Bounding H² instead of H: the XY model in a field on an open chain of three sites

Each site has a spin ½ with Pauli matrices X, Y, Z, and a string is a product of these. Enclose the lowest eigenvalue E₀ of
  (a) H = X₁X₂ + X₂X₃ + 3Y₁Y₂ + 3Y₂Y₃ − 4X₁ − X₂ − 4X₃
  (b) H = −X₁X₂ − X₂X₃ − 2Y₁Y₂ − 2Y₂Y₃ − 5X₁ − 5X₂ − 5X₃
  (c) H = −X₁X₂ − X₂X₃ − Y₁Y₂ − Y₂Y₃ − 3Z₁ − 3Z₂ − 3Z₃

Bounds are rounded outwards (lower ones down, upper ones up). Percentages come from the rounded numbers as printed.

(a) A sum Σ aP of mutually anticommuting strings squares to Σ a², so it is at least −√(Σ a²). Splitting the terms into such groups,
  −4X₁ + 3Y₁Y₂ ≥ −√(16 + 9) = −5
  −4X₃ + 3Y₂Y₃ ≥ −√(16 + 9) = −5
  −X₂ + X₁X₂ + X₂X₃ ≥ −3 (term by term)
and E₀ ≥ −13.

In H², only commuting pairs leave cross terms:
  2(X₁X₂)(X₂X₃) = 2X₁X₃
  2(X₁X₂)(3Y₁Y₂) = −6Z₁Z₂
  2(X₁X₂)(−4X₁) = −8X₂
  2(X₁X₂)(−X₂) = −2X₁
  2(X₁X₂)(−4X₃) = −8X₁X₂X₃
  2(X₂X₃)(3Y₂Y₃) = −6Z₂Z₃
  2(X₂X₃)(−4X₁) = −8X₁X₂X₃
  2(X₂X₃)(−X₂) = −2X₃
  2(X₂X₃)(−4X₃) = −8X₂
  2(3Y₁Y₂)(3Y₂Y₃) = 18Y₁Y₃
  2(3Y₁Y₂)(−4X₃) = −24Y₁Y₂X₃
  2(3Y₂Y₃)(−4X₁) = −24X₁Y₂Y₃
  2(−4X₁)(−X₂) = 8X₁X₂
  2(−4X₁)(−4X₃) = 32X₁X₃
  2(−X₂)(−4X₃) = 8X₂X₃
So H² = 53 + 34X₁X₃ − 6Z₁Z₂ − 16X₂ − 2X₁ − 16X₁X₂X₃ − 6Z₂Z₃ − 2X₃ + 18Y₁Y₃ − 24Y₁Y₂X₃ − 24X₁Y₂Y₃ + 8X₁X₂ + 8X₂X₃. Shifting H cancels X₂: (H − 8)² = 117 + 34X₁X₃ − 6Z₁Z₂ + 62X₁ − 16X₁X₂X₃ − 8X₁X₂ − 6Z₂Z₃ + 62X₃ − 8X₂X₃ + 18Y₁Y₃ − 24Y₁Y₂X₃ − 48Y₁Y₂ − 24X₁Y₂Y₃ − 48Y₂Y₃.

Grouping again,
  62X₁ − 24Y₁Y₂X₃ + 18Y₁Y₃ ≤ √(3844 + 576 + 324) = 2√1186
  −8X₁X₂ − 6Z₂Z₃ ≤ √(64 + 36) = 10
  −6Z₁Z₂ − 8X₂X₃ ≤ √(36 + 64) = 10
  −48Y₁Y₂ + 34X₁X₃ − 24X₁Y₂Y₃ ≤ √(2304 + 1156 + 576) = 2√1009
  62X₃ − 48Y₂Y₃ ≤ √(3844 + 2304) = 2√1537
  −16X₁X₂X₃ ≤ 16
Thus (H − 8)² ≤ 153 + 2√1009 + 2√1186 + 2√1537 and E₀ ≥ −11.074.

For an upper bound, take the state (unnormalized, with Z = 1 on ↑):
  |↑↑↑⟩ + 4|↑↑↓⟩ − 6|↑↓↑⟩ − 4|↑↓↓⟩ + 4|↓↑↑⟩ + 6|↓↑↓⟩ − 4|↓↓↑⟩ − |↓↓↓⟩ on sites 1, 2 and 3, with ⟨X₁⟩ = ⟨X₃⟩ = 56/69, ⟨X₂⟩ = −44/69, ⟨X₁X₂⟩ = ⟨X₂X₃⟩ = −56/69, ⟨Y₁Y₂⟩ = ⟨Y₂Y₃⟩ = −40/69
This gives ⟨H⟩ = −56/69 − 56/69 + 3·(−40/69) + 3·(−40/69) − 4·(56/69) + 44/69 − 4·(56/69) = −252/23 ≤ −10.9565.

Hence −11.074 ≤ E₀ ≤ −10.9565, a gap of 1.1% of the trial energy's depth below the spectrum's mean (at 0). Numerically (uncertified) E₀ ≈ −10.9676, so the lower bound has 91% of the slack.

(b) Grouping the terms,
  −5X₂ − 2Y₁Y₂ ≥ −√(25 + 4) = −√29
  −5X₃ − 2Y₂Y₃ ≥ −√(25 + 4) = −√29
  −5X₁ − X₁X₂ − X₂X₃ ≥ −7 (term by term)
and E₀ ≥ −7 − 2√29 ≥ −17.7704.

The cross terms are
  2(−X₁X₂)(−X₂X₃) = 2X₁X₃
  2(−X₁X₂)(−2Y₁Y₂) = −4Z₁Z₂
  2(−X₁X₂)(−5X₁) = 10X₂
  2(−X₁X₂)(−5X₂) = 10X₁
  2(−X₁X₂)(−5X₃) = 10X₁X₂X₃
  2(−X₂X₃)(−2Y₂Y₃) = −4Z₂Z₃
  2(−X₂X₃)(−5X₁) = 10X₁X₂X₃
  2(−X₂X₃)(−5X₂) = 10X₃
  2(−X₂X₃)(−5X₃) = 10X₂
  2(−2Y₁Y₂)(−2Y₂Y₃) = 8Y₁Y₃
  2(−2Y₁Y₂)(−5X₃) = 20Y₁Y₂X₃
  2(−2Y₂Y₃)(−5X₁) = 20X₁Y₂Y₃
  2(−5X₁)(−5X₂) = 50X₁X₂
  2(−5X₁)(−5X₃) = 50X₁X₃
  2(−5X₂)(−5X₃) = 50X₂X₃
So H² = 85 + 52X₁X₃ − 4Z₁Z₂ + 20X₂ + 10X₁ + 20X₁X₂X₃ − 4Z₂Z₃ + 10X₃ + 8Y₁Y₃ + 20Y₁Y₂X₃ + 20X₁Y₂Y₃ + 50X₁X₂ + 50X₂X₃.

Grouping again,
  20X₂ − 4Z₂Z₃ ≤ √(400 + 16) = 4√26
  50X₁X₂ + 8Y₁Y₃ + 20X₁Y₂Y₃ ≤ √(2500 + 64 + 400) = 2√741
  −4Z₁Z₂ + 50X₂X₃ ≤ √(16 + 2500) = 2√629
  52X₁X₃ + 20Y₁Y₂X₃ ≤ √(2704 + 400) = 4√194
  10X₁ + 10X₃ + 20X₁X₂X₃ ≤ 40 (term by term)
Thus H² ≤ 125 + 4√26 + 4√194 + 2√629 + 2√741 and E₀ ≥ −17.4847.

For an upper bound, take the state:
  4|↑↑↑⟩ + 5|↑↑↓⟩ + 6|↑↓↑⟩ + 5|↑↓↓⟩ + 5|↓↑↑⟩ + 6|↓↑↓⟩ + 5|↓↓↑⟩ + 4|↓↓↓⟩ on sites 1, 2 and 3, with ⟨X₁⟩ = ⟨X₃⟩ = ⟨X₁X₂⟩ = ⟨X₂X₃⟩ = 50/51, ⟨X₂⟩ = 49/51, ⟨Y₁Y₂⟩ = ⟨Y₂Y₃⟩ = 10/51
This gives ⟨H⟩ = −50/51 − 50/51 − 2·(10/51) − 2·(10/51) − 5·(50/51) − 5·(49/51) − 5·(50/51) = −295/17 ≤ −17.3529.

Hence −17.4847 ≤ E₀ ≤ −17.3529, a gap of 0.76% of the trial energy's depth below the spectrum's mean (at 0). Numerically E₀ ≈ −17.3631, so the lower bound has 92% of the slack.

(c) Grouping the terms,
  −3Z₁ − X₁X₂ ≥ −√(9 + 1) = −√10
  −3Z₂ − Y₁Y₂ − X₂X₃ ≥ −√(9 + 1 + 1) = −√11
  −3Z₃ − Y₂Y₃ ≥ −√(9 + 1) = −√10
and E₀ ≥ −2√10 − √11 ≥ −9.6412.

The cross terms are
  2(−X₁X₂)(−X₂X₃) = 2X₁X₃
  2(−X₁X₂)(−Y₁Y₂) = −2Z₁Z₂
  2(−X₁X₂)(−3Z₃) = 6X₁X₂Z₃
  2(−X₂X₃)(−Y₂Y₃) = −2Z₂Z₃
  2(−X₂X₃)(−3Z₁) = 6Z₁X₂X₃
  2(−Y₁Y₂)(−Y₂Y₃) = 2Y₁Y₃
  2(−Y₁Y₂)(−3Z₃) = 6Y₁Y₂Z₃
  2(−Y₂Y₃)(−3Z₁) = 6Z₁Y₂Y₃
  2(−3Z₁)(−3Z₂) = 18Z₁Z₂
  2(−3Z₁)(−3Z₃) = 18Z₁Z₃
  2(−3Z₂)(−3Z₃) = 18Z₂Z₃
So H² = 31 + 2X₁X₃ + 16Z₁Z₂ + 6X₁X₂Z₃ + 16Z₂Z₃ + 6Z₁X₂X₃ + 2Y₁Y₃ + 6Y₁Y₂Z₃ + 6Z₁Y₂Y₃ + 18Z₁Z₃.

Grouping again,
  16Z₁Z₂ + 2X₁X₃ + 6Z₁X₂X₃ ≤ √(256 + 4 + 36) = 2√74
  18Z₁Z₃ + 6X₁X₂Z₃ + 6Z₁Y₂Y₃ ≤ √(324 + 36 + 36) = 6√11
  16Z₂Z₃ + 6Y₁Y₂Z₃ + 2Y₁Y₃ ≤ √(256 + 36 + 4) = 2√74
Thus H² ≤ 31 + 6√11 + 4√74 and E₀ ≥ −9.2363.

For an upper bound, take the state with Z₁ = Z₂ = Z₃ = 1. Only products of the fixed strings have nonzero means, so ⟨X₁X₂⟩ = ⟨X₂X₃⟩ = ⟨Y₁Y₂⟩ = ⟨Y₂Y₃⟩ = 0. This gives ⟨H⟩ = −3 − 3 − 3 = −9.

Hence −9.2363 ≤ E₀ ≤ −9, a gap of 2.6% of the trial energy's depth below the spectrum's mean (at 0). Numerically E₀ ≈ −9.0000, so the lower bound has all of the slack.